Is the CCSD density matrix that of any state? The H₈²⁺ ring at 1.6 Å, (6e, 8o)

The 8 protons lie in order on a regular polygon with the side 1.6 Å. H is the Coulomb Hamiltonian of 6 electrons in the 8 natural orbitals of a ¹Ag CASSCF/6-31G solution. This finite model is defined by its integrals in double precision, and its lower bounds say nothing about the continuum.

Orbitals (D2h labels; main atomic weights):
1 (ag): σ
2 (b₁u): σ; H2/H4/H6/H8 1s 50%, H3/H7 1s 50%
3 (b₂u): σ; H1/H5 1s 50%, H2/H4/H6/H8 1s 50%
4 (ag): nonbonding; H1/H3/H5/H7 1s 100%
5 (b₃g): nonbonding; H2/H4/H6/H8 1s 100%
6 (b₁u): σ*; H2/H4/H6/H8 1s 49%, H3/H7 1s 50%
7 (b₂u): σ*; H1/H5 1s 49%, H2/H4/H6/H8 1s 50%
8 (ag): σ*

The determinant Φ with occupations |22200000⟩ lies at −3.0339 hartree. E is H's lowest singlet eigenvalue, in millihartree (mEh) from there, and −E will be called the correlation energy. Which positivity conditions do the CCSD moments break, and does that take the CCSD energy below E?

Energy bounds are rounded outwards (lower ones down, upper ones up), and the Hartree–Fock, MP2, CCSD and CCSD(T) energies towards E. The bounds' gaps, and the percentages that follow, come from the printed numbers.

⟨H⟩ is linear in the one- and two-electron density matrices (the moments), so its minimum under conditions that every state obeys is a lower bound, here certified in interval arithmetic. The minimizing moments are called the optimum. With annihilators a, occupations n = a†a and their total N, ⟨B†B⟩ ≥ 0 for any linear combination B of monomials aa (D), a†a† (Q) or a†a (G). For aaa (T1) or a†aa (T2), the three-electron terms cancel in ⟨B†B + BB†⟩ ≥ 0. The moments are spin-invariant, and obey the sum rules ⟨X(N − 6)⟩ = ⟨XS_z⟩ = 0 for X = 1 or a†a.

Full CI (318 ¹Ag functions) gives a state Ψ with the leading weights |22200000⟩ 0.722, |21111000⟩ 0.030, |21101001⟩ 0.018, |22020000⟩ 0.018, |20220000⟩ 0.018, |22002000⟩ 0.018. Ψ proves E ≤ −177.98 and is numerically exact, so a lower bound's gap to that is its own slack. MP2, CCSD (iterated from the CISD amplitudes) and CCSD(T) are floating-point values for the same H, on the restricted Hartree–Fock solution that Φ relaxes to. Its HOMO–LUMO gap is 0.33 hartree. In mEh from Φ, it lies at 0.00, MP2 at −112.86, CCSD at −174.49 and CCSD(T) at −176.49.

The CCSD moments are symmetrized matrix elements between its left (Λ) and right states. They obey the sum rules and give its energy, but since the two states differ, squares need not be positive. Like the optima, they are uncertified. In this selection, n with no arrow counts both spins, and S is an orbital's spin.
rounded mean of | Ψ | CCSD | DQG+T1+T2 | DQG
n₁ | 1.852 | 1.858 | 1.836 | 1.796
n₂, n₃ | 1.770 | 1.780 | 1.742 | 1.689
n₄, n₅ | 0.200 | 0.186 | 0.229 | 0.283
n₆, n₇ | 0.072 | 0.070 | 0.081 | 0.096
n₈ | 0.064 | 0.069 | 0.060 | 0.068
a†₄↑a†₄↓a₂↓a₂↑ | −0.135 | −0.138 | −0.136 | −0.161
a†₄↑a†₄↓a₁↓a₁↑ | −0.075 | −0.058 | −0.071 | −0.114
a†₆↑a†₆↓a₁↓a₁↑ | −0.065 | −0.078 | −0.065 | −0.071
S₁·S₂ | −0.031 | −0.033 | −0.033 | −0.040
S₄·S₈ | −0.015 | −0.016 | −0.014 | −0.011

An eigenvalue is the least value of a condition's mean square over B with coefficients of norm 1. For the CCSD moments:
condition | eigenvalue | its operator B
D | −0.0012 | 0.67 a₆↓a₆↑ + 0.67 a₇↓a₇↑ + 0.24 a₈↓a₈↑ + 0.11 a₁↓a₁↑ − 0.11 a₄↓a₄↑ + …
Q | −0.00044 | 0.94 a†₁↑a†₁↓ − 0.24 a†₂↑a†₂↓ − 0.24 a†₃↑a†₃↓ + …
G | −0.00075 | 0.70 a†₂↑a₄↓ + 0.70 a†₃↑a₅↓ + …
T1 | −0.00039 | 0.55 a₈↑a₃↓a₂↑ − 0.55 a₈↑a₃↑a₂↓ + 0.34 a₅↑a₂↓a₂↑ + 0.34 a₅↑a₃↓a₃↑ + 0.20 a₇↑a₂↓a₁↑ + …
T2 | −0.0027 | 0.26 n₇↑a₃↑ + 0.25 n₄↑a₃↑ + 0.25 n₅↑a₃↑ + 0.22 n₇↓a₃↑ + 0.22 n₈↑a₃↑ + …

CCSD violates D, for example on orbitals 2, 3 [σ] and 4, 5 [nonbonding]. Take B₁ = a₃↑a₂↑ and B₂ = a₅↑a₄↑.
rounded mean of | Ψ | CCSD
B₁†B₁ = n₂↑n₃↑ | 0.7920 | 0.7887
B₂†B₂ = n₄↑n₅↑ | 0.0199 | 0.0086
B₁†B₂ = a†₂↑a†₃↑a₅↑a₄↑ | −0.0959 | −0.0841
In the last column the cross term's size exceeds the Cauchy–Schwarz limit √(0.7887×0.0086) = 0.0824. For B = B₁ + 9B₂, ⟨B†B⟩ = 0.7887 + 81×0.0086 − 18×0.0841 = −0.0285, against 0.6777 in Ψ.

CCSD violates G, for example on orbitals 1, 2 [σ] and 6, 8 [σ*]. Take B₁ = a†₆↑a₁↓, B₂ = a†₁↑a₆↓ and B₃ = a†₂↑a₈↓.
rounded mean of | Ψ | CCSD
B₁†B₁ = n₁↓(1−n₆↑) = n₁↓ − n₁↓n₆↑ | 0.911163 | 0.916137
B₂†B₂ = (1−n₁↑)n₆↓ = n₆↓ − n₁↑n₆↓ | 0.020839 | 0.021989
B₃†B₃ = (1−n₂↑)n₈↓ = n₈↓ − n₂↑n₈↓ | 0.014901 | 0.015141
B₁†B₂ = a†₁↓a₆↑a†₁↑a₆↓ = −a†₁↑a†₁↓a₆↓a₆↑ | 0.065384 | 0.077902
B₁†B₃ = a†₁↓a₆↑a†₂↑a₈↓ = a†₁↓a†₂↑a₈↓a₆↑ | −0.044028 | −0.046718
B₂†B₃ = a†₆↓a₁↑a†₂↑a₈↓ = −a†₂↑a†₆↓a₈↓a₁↑ | −0.014541 | −0.018036
For B = B₁ − 28B₂ − 31B₃, the last column gives ⟨B†B⟩ = 0.916137 + 784×0.021989 + 961×0.015141 − 56×0.077902 + 62×0.046718 − 1736×0.018036 = −0.070478, against 5.393856 in Ψ.

The lower bounds L are:
conditions | L | gap over −E | seconds
DQ | −833.46 | 368% | 0.07
DQG | −218.61 | 23% | 0.1
DQG+T1 | −198.05 | 11% | 0.3
DQG+T1+T2 | −183.97 | 3.4% | 1.7
Each comes with an identity ⟨H⟩ − L = a sum of squares, which holds for any moments that obey the sum rules. Split by condition, the certificates found give, in mEh:
certificate | moments | D | Q | G | T1 | T2 | rounding | ⟨H⟩ − L
DQ | Ψ | 596.40 | 59.07 | – | – | – | 0.01 | 655.48
DQ | CCSD | 601.73 | 57.24 | – | – | – | 0.00 | 658.97
DQG | Ψ | 8.58 | 4.88 | 27.15 | – | – | 0.02 | 40.63
DQG | CCSD | 9.75 | 5.17 | 29.20 | – | – | 0.00 | 44.12
DQG+T1 | Ψ | 3.10 | 0.00 | 7.86 | 9.10 | – | 0.01 | 20.07
DQG+T1 | CCSD | 3.63 | 0.00 | 9.91 | 10.02 | – | 0.00 | 23.56
DQG+T1+T2 | Ψ | 0.35 | 0.00 | 0.00 | 0.88 | 4.75 | 0.01 | 5.99
DQG+T1+T2 | CCSD | 0.34 | 0.00 | 0.00 | 1.09 | 8.05 | 0.00 | 9.48

CCSD is at least 3.49 mEh above E (about 2.0% of −E), although no state has its moments. CCSD(T) is at least 1.49 mEh above E (about 0.84% of −E). MP2 is at least 65.12 mEh above E (about 37% of −E).